Lowest level of a dodecomino with repulsive, hard and free walls

· A B ·
C D E ·
F G H I
J · K L

In the union of these 12 unit squares, a particle has the energy ∫|∇ψ|² + ∮αψ², so that ∂ψ/∂n + αψ = 0 on the boundary. Here α = 0 (free, or Neumann) along the top of C; α = ∞ (hard, ψ = 0) along the right of J, the bottom of G and the top of I; and α = 3 on every other wall. Bound the lowest eigenvalue λ, in the continuum. Also bound s = ∫ψ² over the walls with α = 3, for the normalized ground state.

Bounds are rounded outwards (lower ones down, upper ones up). Gaps and the bounds on s come from the printed numbers.

Along a straight run of squares, the energy per unit probability is at least the lowest level of an interval with the same length and end coefficients.

direction | runs | length | α at the ends | level ≥
along x | AB, KL | 2 | 3, 3 | 1.421
along x | CDE | 3 | 3, 3 | 0.741
along x | FGHI | 4 | 3, 3 | 0.455
along x | J | 1 | 3, ∞ | 6.030
along y | ADG | 3 | 3, ∞ | 0.893
along y | BEHK | 4 | 3, 3 | 0.455
along y | CFJ | 3 | 0, 3 | 0.222
along y | IL | 2 | 3, ∞ | 1.844

No square's two runs are cheaper than F's, so slicing gives λ ≥ 0.677.

From above, try a piecewise bilinear ψ with these corner values:

 ·  1  7  2  ·
 7 15 20  7  ·
 5 19 18  0  0
 2  0  0  5  1
 0  0  1  1  1

Summed over A to L, ∫|∇ψ|² = (1276 + 1036 + 768 + 66 + 1588 + 1198 + 2056 + 1036 + 94 + 16 + 76 + 64)/6 = 4637/3 and ∫ψ² = (4798 + 3418 + 5136 + 11688 + 5344 + 2056 + 4108 + 1576 + 124 + 16 + 142 + 172)/36 = 19289/18. The integral of ψ² is 644/3 where α = 3. So λ ≤ 39414/19289 ≤ 2.044.

Hersch's method gives each shared edge its own number p, and adds p∫ψ² over that edge to the energy on one side and −p∫ψ² on the other, which changes nothing in total. Each square then separates into intervals with these Robin coefficients at their ends (α at walls), and λ is at least the lowest square's level. The table gives each interval's two coefficients and its ground state, with rounded constants and coordinates measured within the square, and adds up the exact levels, each rounded down.

square | x ends: ground state | y ends: ground state | level ≥
A | (3, 0.3): sin(1.36x + 0.43) | (−0.87, 3): sinh(0.532(1−y) + 0.18) | 1.853 − 0.283 = 1.570
B | (−0.3, 3): sin(0.958(1−x) + 0.31) | (−0.45, 3): sin(0.797(1−y) + 0.26) | 0.918 + 0.635 = 1.553
C | (3, −0.18): sin(1.06x + 0.34) | (0.5, 0): cos(0.653(1−y)) | 1.129 + 0.426 = 1.555
D | (0.18, 0.26): cos(0.650x − 0.27) | (0.42, 0.87): cos(1.06y − 0.38) | 0.422 + 1.128 = 1.550
E | (−0.26, 3): sin(0.995(1−x) + 0.32) | (0.16, 0.45): cos(0.750y − 0.21) | 0.989 + 0.562 = 1.551
F | (3, −0.14): sin(1.09x + 0.35) | (2.12, −0.5): sin(0.600y + 0.28) | 1.196 + 0.360 = 1.556
G | (0.14, −0.12): sin(0.0564x + 0.38) | (∞, −0.42): sin(1.25y) | 0.003 + 1.551 = 1.554
H | (0.12, 1.34): cos(1.03x − 0.12) | (0.92, −0.16): cos(0.697y − 0.92) | 1.062 + 0.485 = 1.547
I | (−1.34, 3): sinh(1.25(1−x) + 0.44) | (0.36, ∞): sin(1.77(1−y)) | −1.571 + 3.137 = 1.566
J | (3, ∞): sin(2.46(1−x)) | (3, −2.12): sinh(2.11y + 0.87) | 6.030 − 4.449 = 1.581
K | (3, 0.39): sin(1.40x + 0.44) | (3, −0.92): sinh(0.637y + 0.22) | 1.971 − 0.406 = 1.565
L | (−0.39, 3): sin(0.867(1−x) + 0.28) | (3, −0.36): sin(0.899y + 0.29) | 0.751 + 0.807 = 1.558

Hence λ ≥ 1.547, set by H. Subdividing tightens this. Each row below uses the optimal p on its grid for the lower bound, and Rayleigh–Ritz with piecewise biquadratic functions for the upper one. Graded parts grow as 1:3:5:… from both ends.

parts per side | numbers p | functions | lower | upper | gap/upper | time
1 | 15 | 59 | 1.555 | 1.746 | 11% | 6 ms
2 equal | 78 | 215 | 1.611 | 1.719 | 6.3% | 20 ms
4 graded | 348 | 815 | 1.654 | 1.698 | 2.6% | 30 ms
8 graded | 1464 | 3167 | 1.674 | 1.691 | 1.0% | 0.1 s
16 graded | 6000 | 12479 | 1.6822 | 1.6887 | 0.38% | 0.7 s

If α = 3 is changed to β, the old ground state shows that the new level is at most 1.6887 + (β − 3)s.

β | lower | upper | hence
1.5 | 1.3548 | 1.3645 | s ≤ 0.223
2.7 | 1.6340 | 1.6437 | s ≤ 0.183
3.3 | 1.7196 | 1.7292 | s ≥ 0.103
4.5 | 1.8386 | 1.8481 | s ≥ 0.0999

The best biquadratic trial state has s = 0.142, with 31.5% along the left of CFJ, 24.5% along the right of BE, 22.8% along the left of A, 16.3% along the top of AB and 4.9% along the other four.